Testing a 2-RDM bound against second-order perturbation theory: 10 electrons in 8 orbitals of the molecule CC1N=C1Cl

The molecule C₃H₄ClN (SMILES CC1N=C1Cl, with its heavy atoms numbered from the left). Bond lengths in Å: N–C4 1.26; C4–Cl 1.66; C2–C4 1.45. We keep 10 electrons in 8 localized RHF/6-31G orbitals, and freeze the other 36. Filled in the mean field: 1 = σ(C4–Cl), 2 = σ(C2–C4), 3 = p(Cl), 4 = p′(Cl), 5 = π(N–C4). Empty: 6 = π*(N–C4), 7 = σ*(C4–Cl), 8 = σ*(C2–C4).

H = Σ h_pq E_pq + ½ Σ (pq|rs)(E_pq E_rs − δ_qr E_ps), where E_pq = a_p†a_q + b_p†b_q, and a and b annihilate up and down electrons. Our bounds are for this finite model, defined by these rounded integrals, with h_pq = h_qp, (pq|rs) = (qp|rs) = (rs|pq) and all others zero. Repulsion integrals under 15 were replaced by their mean field. All energies are in millihartree.
h11 = −4692, h22 = −3917, h33 = −3710, h44 = −3710, h55 = −3358, h66 = −3244, h77 = −3725, h88 = −2997, h12 = −99, h14 = −29, h17 = −127, h18 = −42, h23 = 1, h24 = −83, h25 = 4, h27 = −109, h28 = 498, h35 = −120, h36 = −9, h45 = −1, h48 = 8, h56 = 503, h68 = 2, h78 = 47
(11|11) = 651, (11|22) = 378, (11|33) = 437, (11|44) = 438, (11|55) = 346, (11|66) = 395, (11|77) = 572, (11|88) = 377, (22|22) = 675, (22|33) = 238, (22|44) = 240, (22|55) = 398, (22|66) = 424, (22|77) = 384, (22|88) = 618, (33|33) = 516, (33|44) = 465, (33|55) = 230, (33|66) = 262, (33|77) = 414, (33|88) = 236, (44|44) = 529, (44|55) = 223, (44|66) = 251, (44|77) = 416, (44|88) = 238, (55|55) = 501, (55|66) = 502, (55|77) = 352, (55|88) = 394, (66|66) = 528, (66|77) = 401, (66|88) = 419, (77|77) = 552, (77|88) = 387, (88|88) = 615
(12|12) = 15, (13|13) = 32, (14|14) = 31, (15|15) = 15, (16|16) = 22, (17|17) = 138, (18|18) = 19, (25|25) = 19, (26|26) = 23, (27|27) = 17, (28|28) = 153, (34|34) = 29, (36|36) = 22, (37|37) = 20, (47|47) = 20, (56|56) = 158, (67|67) = 24, (68|68) = 19, (78|78) = 22
(11|12) = 17, (11|17) = 36, (11|18) = 25, (11|24) = 16, (11|27) = 25, (11|28) = −100, (11|35) = 28, (11|56) = −108, (22|14) = 15, (22|17) = 101, (22|18) = −36, (22|27) = −18, (22|28) = −20, (22|36) = −34, (22|48) = −30, (22|56) = −86, (33|17) = −79, (33|18) = 16, (33|27) = 19, (33|28) = −42, (33|36) = 55, (33|48) = 25, (33|56) = −48, (44|17) = −83, (44|18) = 17, (44|27) = 19, (44|28) = −41, (44|36) = 47, (44|48) = 32, (44|56) = −46, (55|17) = 86, (55|28) = −56, (55|36) = −50, (55|48) = −15, (55|56) = 34, (55|78) = 26, (66|17) = 99, (66|28) = −80, (66|36) = −48, (66|78) = 24, (77|17) = 48, (77|18) = 21, (77|27) = 16, (77|28) = −102, (77|35) = 21, (77|56) = −100, (77|78) = 18, (88|17) = 103, (88|18) = −27, (88|27) = −20, (88|36) = −33, (88|48) = −30, (88|56) = −77
(12|28) = −24, (13|37) = −20, (14|47) = −21, (15|16) = −17, (15|67) = −17, (16|57) = −15, (16|67) = 21, (17|28) = −42, (17|36) = −37, (17|48) = −19, (17|56) = −41, (17|78) = 18, (18|78) = 16, (25|26) = −20, (25|68) = 17, (26|58) = 15, (26|68) = −20, (27|28) = −16, (28|56) = 54, (35|56) = −29, (57|67) = −15

To see why a bound on the energy E of the lowest singlet is loose, we weaken the correlation. Let F = Σ ε_p n_p, where ε is the diagonal of the Fock matrix, and replace H by F + λ(H − F). Does the bound get the energy right to second order in λ, and which conditions make it do so? The variational 2-RDM (two-electron reduced density matrix) lower bound, or bootstrap, is a semidefinite program. Its unknowns are the one- and two-body moments (expectation values), and it minimizes ⟨H⟩ under conditions that the true state meets. The moments that it finds, the minimizer, need not be those of any state. They can be taken real, and averaged over spin rotations. We start with the sum rules ⟨N⟩ = 10, ⟨E_pq N⟩ = 10⟨E_pq⟩ and ⟨S²⟩ = 0, and with ⟨O†O⟩ ≥ 0 for every O that removes two electrons (the P condition), adds two (Q) or moves one (G). At each step we try further conditions, shortlist them by their results, and from that list keep the cheapest that gains at least half as much as the best, as λ → 0 when we aim at weak coupling and otherwise at λ = 1.

For orbital 1, say, α1 = a1†a1, β1 = b1†b1, α1′ = 1 − α1, n1 = E11, m1 = 2 − n1, S1 is its spin, and z1, s1 and d1 project on zero, single and double occupation. A configuration lists the number of electrons in each orbital. The upper bound comes from a trial state, here the lowest singlet eigenvector, at −22683.925. Its main configurations, with their weights rounded down, are 22222000 93.6%, 22220200 3.9%, 20222002 0.66%, 02222020 0.50%, 21221101 0.28%, 12122110 0.20%. Numbers are computed in floating point unless they are called proved. Proved bounds are rounded outwards. Unproved energies and gains can be off by 1 in their last digit, as we round them so that they add up. Working uses the printed numbers, an expectation value given without working uses the unrounded moments, and a 0 may be a small number rounded.

The ε_p = h_pp + Σ_i [2(pp|ii) − (pi|pi)], summed over filled i, are −936, −768, −515, −509, −497, 199, 356 and 557. The mean-field determinant has ⟨H⟩ = −22612.
Second-order perturbation theory lowers the energy by λ² times the sum over excitations of a squared matrix element divided by the rise in F. That is 158²/1392 ≈ 17.93 for 55→66, 153²/2650 ≈ 8.83 for 22→88, 138²/2584 ≈ 7.37 for 11→77, 4(15² − 15·54 + 54²)/2021 ≈ 4.61 for 25→68, 4·37²/2006 ≈ 2.73 for 13→67, 4·42²/2617 ≈ 2.70 for 12→78, 4(15² − (−15)·(−41) + 41²)/1988 ≈ 2.60 for 15→67, 4·19²/2358 ≈ 0.61 for 14→78 and 1.76 for the rest, which add up to 49.14.

At λ = 1, ½ and ¼, the lowest singlet's energy less the determinant's, divided by λ², is −71.925, −57.566 and −52.888. The gaps that P, Q and G leave, divided by λ², are 6.685, 4.267 and 3.564. Their limit as λ → 0 comes from another semidefinite program, for the first- and second-order changes in the moments, and is 3.099. It isn't zero, so P, Q and G get even the second-order energy wrong.

Step 1. We aim at weak coupling, and look at λ = ¼, with the lowest eigenvector there as the trial state. We show a few of the moments, rounded, in units of 10⁻⁶. We mostly pick ones that differ a lot from the trial state's, or that a test below depends on.
moment | meaning | trial state | minimizer
z1 | σ(C4–Cl) empty | 212 | 264
z2 | σ(C2–C4) empty | 264 | 318
m2n7 | holes in σ(C2–C4) times electrons in σ*(C4–Cl) | 96 | 422
n7n8 | electrons in σ*(C4–Cl) times electrons in σ*(C2–C4) | 90 | 498
S2·S5 | spin correlation of σ(C2–C4) and π(N–C4) | −46 | −77
E65² | a pair from π(N–C4) to π*(N–C4) | −63673 | −65201
E51E76 | electrons from σ(C4–Cl) to π(N–C4) and from π*(N–C4) to σ*(C4–Cl) | 781 | 1159
Against the trial state, the minimizer changes the terms of H that move no electrons by +0.232. Among the others, it saves most on moving a pair from π(N–C4) to π*(N–C4) (−0.060), then a pair from σ(C2–C4) to σ*(C2–C4) (−0.055), then two electrons from σ(C4–Cl) and π(N–C4) to π*(N–C4) and σ*(C4–Cl) (−0.055).
With K = n6 + n7 + n8 electrons excited, ⟨K(K − 1)⟩/⟨K⟩ would be 1 for double excitations alone. It is 1.00 in the trial state and 1.54 in the minimizer, whose excitations come in larger bunches.

To leading order, a double excitation's probability is the square of its amplitude, the moment that moves two electrons from given filled to given empty spin orbitals. So the sum of those squares, divided by half the number of excited electrons, should be at most 1 to that order. It is 0.999 in the trial state and 1.130 in the minimizer, which gets more amplitude than it pays for in excited electrons.

To find the numbered tests, we scan thousands of simple inequalities at the minimizer, and pick a few that it breaks, favouring short ones with a large estimated gain.

(1) The spin of σ(C2–C4) can't pair fully with π(N–C4) and σ*(C2–C4) at once. They have spin j ≤ 1, and its product with a spin ½ is at least −(j + 1)/2. So S2·(S5 + S8) ≥ −s2.
⟨s2 + S2·S5 + S2·S8⟩ = 155 + (−77) + (−122) = −44, which is impossible. The trial state gives 22.4. Mixing in 44/66.4 ≈ 66% of the trial state would repair it, so alone it can close at most that much of the gap.

Erdahl's T2 condition is ⟨O†O + OO†⟩ ≥ 0 for any sum O of products of a creator followed by two annihilators. The three-body terms cancel.
(2) This tests the amplitude for moving two electrons from σ(C4–Cl) and π*(N–C4) to π(N–C4) and σ*(C4–Cl) with the T2 operators u = b1†a1a7 and v = b5†a1a6, writing (u,v) for ⟨u†v + vu†⟩.
(u,u) = ⟨α1β1′α7 + α1′β1α7′⟩ = ⟨½ m1 − z1 + ⅔ S1·S7⟩ = ½(738) − 264 + ⅔(−165) = −5, which is already impossible
(v,v) = ⟨α1β5′α6 + α1′β5α6′⟩ = ⟨½ m1 − ¼ m1m5 − ¼ m1n6 + ¼ m5n6 + ⅓ S1·S5 + ⅓ S1·S6 + ⅓ S5·S6⟩ = ½(738) − ¼(358) − ¼(435) + ¼(4615) + ⅓(−51) + ⅓(43) + ⅓(−103) = 1287.5
(u,v) = ⟨−a7†b5†b1a6⟩ = ⟨−⅓ E51E76 − ⅙ E71E56⟩ = −⅓(1159) − ⅙(−922) ≈ −233
For O = 6u + v, (O,O) = 36(−5) + 1287.5 + 12(−233) = −1688.5, which is impossible. The trial state gives 409.

T1 is like T2, but for products of three annihilators. T2′ extends T2 by letting each of its two squares add its own single annihilators, on any of the same orbitals, to O. Braces limit O to some orbitals. Three sets in braces give the orbitals for each of O's three factors. Doublet or quartet limits O to that spin.
A condition's cost is its number of Lagrange multipliers: one for an equation or inequality, and r(r + 1)/2 for each spin block with r rows, which makes 6304 for P, Q and G.
Several candidates are chosen in advance, with each factor on all the filled or all the empty orbitals. They include two blocks of T2′ that we already expect, together, to get the second order right. To search for good orbitals for another condition, we estimate the gains of many choices at the λ that we look at, solve with up to three of the most promising, and list the best at that λ. Other candidates may just take the orbitals of a numbered test. In all we solve with 17 conditions, and list 13.
condition | cost | gap/λ² at 1 | at ½ | at ¼ | as λ → 0
(1) alone | 1 | 6.572 | 4.160 | 3.479 | 3.026
T2 on {1,5}†{1}{6,7} | 46 | 6.248 | 3.803 | 3.150 | 2.742
T2′ on {2,6,8}†{2,5,6,8}{2,5,6,8} | 1767 | 5.059 | 2.983 | 2.466 | 2.169
T2′ on {1,2,3,4,5}†{6,7,8}{6,7,8} | 2011 | 3.623 | 1.265 | 0.655 | 0.301
T2 on {2,5,6,8} | 2380 | 4.915 | 2.901 | 2.397 | 2.117
T2′ on {1,3,6,7}†{1,5,6,7}{1,5,6,7} | 3075 | 5.354 | 3.052 | 2.391 | 1.967
T1 on {1,2,3,4,5}{1,2,3,4,5}{6,7,8} | 3315 | 5.315 | 2.935 | 2.432 | 2.191
T2 on {6,7,8}†{1,2,3,4,5}{1,2,3,4,5} | 3315 | 6.685 | 4.267 | 3.564 | 3.099
T1 on {1,2,6,7,8}{1,2,6,7,8}{2,3,5,6,7,8} | 4560 | 3.666 | 2.245 | 1.975 | 1.935
T2′ on {6,7,8}†{1,2,3,4,5}{1,2,3,4,5} | 4651 | 4.505 | 1.618 | 0.876 | 0.414
T2 on {6,7,8}†{1,2,3,4,5}{6,7,8} | 5130 | 5.424 | 3.100 | 2.533 | 2.203
T2′ on {1,2,3,4,5}†{6,7,8}{6,7,8} plus T2′ on {6,7,8}†{1,2,3,4,5}{1,2,3,4,5} | 6662 | 3.415 | 1.101 | 0.459 | 0.000
doublet T1 | 14196 | 2.305 | 1.098 | 0.877 | 0.825
The cheapest that gets the second order right, to these digits, is T2′ on {1,2,3,4,5}†{6,7,8}{6,7,8} plus T2′ on {6,7,8}†{1,2,3,4,5}{1,2,3,4,5}. We keep T2′ on {1,2,3,4,5}†{6,7,8}{6,7,8}.

Step 2. We aim at weak coupling, and look at λ = ¼, with the lowest eigenvector there as the trial state.
moment | meaning | trial state | minimizer
d7 | σ*(C4–Cl) doubly occupied | 225 | 241
m2n6 | holes in σ(C2–C4) times electrons in π*(N–C4) | 188 | 583
m5n6 | holes in π(N–C4) times electrons in π*(N–C4) | 4294 | 4390
n6n8 | electrons in π*(N–C4) times electrons in σ*(C2–C4) | 150 | 571
E71E84 | electrons from σ(C4–Cl) to σ*(C4–Cl) and from p′(Cl) to σ*(C2–C4) | 8293 | 9735
⟨K(K − 1)⟩/⟨K⟩ is 1.46, against 1.00 in the trial state.

The ratio of squared amplitudes to excited pairs is now 0.999.

(3) The spin of σ(C4–Cl) can couple to σ*(C4–Cl) only while that holds one electron, and S1·S7 is −¾ in a singlet and ¼ in a triplet. So S1·S7 ≥ −¾ s7.
⟨¾ s7 + S1·S7⟩ = ¾(223) + (−178) = −10.75, which is impossible. The trial state gives 21.1. So alone it can close at most 10.75/31.85 ≈ 34% of the gap.

(4) An odd number of electrons in π(N–C4) and π*(N–C4) leaves a net spin. With Y = m5 − n6 + 1 and T = 2 S3 + S5 + S6, Y + 2Tz is odd, so its square is at least 1, and averaging over rotations gives 3Y² + 4T² ≥ 3.
⟨Y²⟩ = ⟨1 + 3 m5 − n6 + 2 z5 + 2 d6 − 2 m5n6⟩ = 1000000 + 3(2285) − 2539 + 2(1026) + 2(1090) − 2(4390) = 999768
⟨T²⟩ = ⟨3 s3 + ¾ s5 + ¾ s6 + 4 S3·S5 + 4 S3·S6 + 2 S5·S6⟩ = 3(91) + ¾(233) + ¾(359) + 4(−20) + 4(−74) + 2(−135) = 71
⟨3Y² + 4T² − 3⟩ = 3(999768) + 4(71) − 3000000 = −412, which is impossible. The trial state gives 244. So alone it can close at most 412/656 ≈ 63% of the gap.

We can ask that a few orbitals have a positive reduced density matrix, with only the electron numbers and spins that the other orbitals can complete. Its higher moments are new unknowns, shared with any other condition on those orbitals.
We solve with 12 conditions, and list 8.
condition | cost | gap/λ² at 1 | at ½ | at ¼ | as λ → 0
(3) alone | 1 | 3.623 | 1.263 | 0.650 | 0.278
(4) alone | 1 | 3.619 | 1.245 | 0.641 | 0.301
density matrix of {2,5,6,8} | 902 | 2.961 | 0.988 | 0.491 | 0.272
T1 on {1,2,3,4,5}{6,7,8}{6,7,8} | 1155 | 3.495 | 1.197 | 0.620 | 0.297
T2 on {2,5,6,8} | 2380 | 3.084 | 1.084 | 0.557 | 0.291
T2′ on {6,7,8}†{1,2,3,4,5}{1,2,3,4,5} | 4651 | 3.415 | 1.101 | 0.459 | 0.000
doublet T1 on {1,2,3,6,8}{1,2,5,6,7,8}{2,3,5,6,7,8} | 6105 | 2.195 | 0.770 | 0.423 | 0.251
T2′ on {1,2,5,6,7,8}†{2,8}{2,5,6,7,8} | 6789 | 2.759 | 0.924 | 0.473 | 0.255
The cheapest that gets the second order right, to these digits, is T2′ on {6,7,8}†{1,2,3,4,5}{1,2,3,4,5}. We keep T2′ on {6,7,8}†{1,2,3,4,5}{1,2,3,4,5}.

Step 3. We aim at full strength, and look at λ = 1. The unit is now 10⁻⁴.
moment | meaning | trial state | minimizer
z4 | p′(Cl) empty | 2 | 6
n6n8 | electrons in π*(N–C4) times electrons in σ*(C2–C4) | 49 | 174
n7n8 | electrons in σ*(C4–Cl) times electrons in σ*(C2–C4) | 22 | 133
E62E25 | electrons from σ(C2–C4) to π*(N–C4) and from π(N–C4) to σ(C2–C4) | 3 | 53
E82E65 | electrons from σ(C2–C4) to σ*(C2–C4) and from π(N–C4) to π*(N–C4) | −817 | −919
Against the trial state, the minimizer changes the terms of H that move no electrons by +6.68. Among the others, it saves most on moving two electrons from σ(C2–C4) and π(N–C4) to π*(N–C4) and σ*(C2–C4) (−1.12), then a pair from σ(C2–C4) to σ*(C2–C4) (−0.82), then a pair from π(N–C4) to π*(N–C4) (−0.66).
⟨K(K − 1)⟩/⟨K⟩ is 1.53, against 1.06 in the trial state.

(5) This tests the amplitude for moving two electrons from σ(C2–C4) and π*(N–C4) to π(N–C4) and σ*(C2–C4) with the T2 operators u = a6†a2a8, v = b5†b2a8 and w = b6†a8b8.
(u,u) = ⟨α2α6′α8 + α2′α6α8′⟩ = ⟨½ n8 + ¼ m2n6 − ¼ m2n8 − ¼ n6n8 − ⅓ S2·S6 + ⅓ S2·S8 − ⅓ S6·S8⟩ = 2
(v,v) = ⟨β2β5′α8 + β2′β5α8′⟩ = ⟨½ m2 − ¼ m2m5 − ¼ m2n8 + ¼ m5n8 − ⅓ S2·S5 − ⅓ S2·S8 + ⅓ S5·S8⟩ = 30
(w,w) = ⟨β6′α8β8 + β6α8′β8′⟩ = ⟨½ n6 + d8 − ½ n6n8⟩ = 480
(u,v) = ⟨a6†b2†b5a2⟩ = ⟨−⅙ E65m2 + ⅓ E62E25⟩ = 17
(u,w) = ⟨−a6†b8†b6a2⟩ = ⟨−⅙ E82n6 − ⅓ E62E86⟩ = −13
(v,w) = ⟨−b5†b8†b6b2⟩ = ⟨−⅙ E52E86 + ⅙ E82E56⟩ = 100
For O = 5u − 4v + w, (O,O) = 25(2) + 16(30) + 480 − 40(17) + 10(−13) − 8(100) = −600, which is impossible. The trial state gives 461.

(6) W = S4·S8 − S2·S4 vanishes unless p′(Cl) has an unpaired electron. If only orbital 8 has one too, W ≥ −¾, and if only 2 has, W ≥ −¼. If both have, W is 0 in the quartet and ±½√3 in the doublets. So, rounding down, W ≥ −⅞ s4.
⟨⅞ s4 + S4·S8 − S2·S4⟩ = ⅞(9) + (−9) − 4 ≈ −5.1, which is impossible. The trial state gives 1.3.

condition | cost | gap/λ² at 1 | at ½ | at ¼ | as λ → 0
(5) with any coefficients | 6 | 3.340 | 1.079 | 0.453 | 0.000
density matrix of {2,4,8} | 105 | 3.380 | 1.087 | 0.453 | 0.000
T1 on {1,2,3,4,5}{6,7,8}{6,7,8} | 1155 | 3.297 | 1.036 | 0.427 | 0.000
T1 on {1,2,3,4,5}{1,2,3,4,5}{6,7,8} | 3315 | 3.202 | 0.979 | 0.398 | 0.000
T1 on {5,6,7,8}{1,2,3,5,7,8}{1,2,3,6,7,8} | 6055 | 2.089 | 0.639 | 0.264 | 0.000
T2 on {1,2,5,6,7,8}†{2,5,6}{1,5,6,8} | 8745 | 2.672 | 0.832 | 0.349 | 0.000
T2′ on {2,5,6,7,8}†{2,5,6,8}{1,2,5,6,8} | 10053 | 2.574 | 0.807 | 0.339 | 0.000
T2 on {1,2,3,4,5}†{1,2,3,4,5}{6,7,8} | 14175 | 3.096 | 0.926 | 0.379 | 0.000
We keep T1 on {5,6,7,8}{1,2,3,5,7,8}{1,2,3,6,7,8}.

Step 4. We aim at full strength, and look at λ = 1.
moment | meaning | trial state | minimizer
z4 | p′(Cl) empty | 2 | 8
m2n7 | holes in σ(C2–C4) times electrons in σ*(C4–Cl) | 26 | 96
n7n8 | electrons in σ*(C4–Cl) times electrons in σ*(C2–C4) | 22 | 99
S4·S8 | spin correlation of p′(Cl) and σ*(C2–C4) | −4 | −12
E71 | an electron from σ(C4–Cl) to σ*(C4–Cl) | −23 | −24
Against the trial state, the minimizer changes the terms of H that move no electrons by +4.30. Among the others, it saves most on moving an electron from σ(C4–Cl) to σ*(C4–Cl) (−0.64), then a pair from π(N–C4) to π*(N–C4) (−0.62), then an electron from p′(Cl) to σ*(C2–C4) (−0.51).
⟨K(K − 1)⟩/⟨K⟩ is 1.31, against 1.06 in the trial state.

(7) The spin of σ*(C2–C4) can couple to p′(Cl) only while that holds one electron. So S4·S8 ≥ −¾ s4.
⟨¾ s4 + S4·S8⟩ = ¾(10) + (−12) = −4.5, which is impossible. The trial state gives 0.4.

Three-positivity is ⟨O†O⟩ ≥ 0 for every O with terms of degree one and three, with the three-body moments as new unknowns.
condition | cost | gap/λ² at 1 | at ½ | at ¼ | as λ → 0
density matrix of {4,8} | 15 | 2.053 | 0.625 | 0.259 | 0.000
T1 on {1,2,3,4,5}{1,2,3,4,5}{6,7,8} | 3315 | 2.075 | 0.633 | 0.262 | 0.000
doublet T1 | 14196 | 1.613 | 0.497 | 0.207 | 0.000
all of T1 | 15792 | 1.603 | 0.494 | 0.205 | 0.000
three-positivity on {1,2,4,7,8} | 21330 | 1.552 | 0.467 | 0.192 | 0.000
We keep doublet T1.

At λ = 1 the gap is now 1.613, and the error in the second-order energy has gone from 3.099 to 0.000. Leaving out each addition in turn would lose 0.505, 0.123, 0.034 and 0.476 at λ = 1. For comparison, P, Q and G would leave 2.266 with all of T1 at a cost of 15792, or 0.134 with all of T2′ at a cost of 164856.

For the conditions that we kept, the Lagrange multipliers write H as a constant plus terms with nonnegative expectation values (a sum-of-squares certificate, too long to print). Rounding them and the trial state, checking in exact arithmetic and rounding the result outwards proves −22685.538 ≤ E ≤ −22683.925.
Evaluating the certificate in the trial state shows where the remaining gap is, rounded so as to add up: 0.218 in Q, 0.490 in G, 0.136 in T2′ on {1,2,3,4,5}†{6,7,8}{6,7,8}, 0.049 in T2′ on {6,7,8}†{1,2,3,4,5}{1,2,3,4,5}, 0.037 in T1 on {5,6,7,8}{1,2,3,5,7,8}{1,2,3,6,7,8} and 0.683 in doublet T1. The other condition has under 0.001.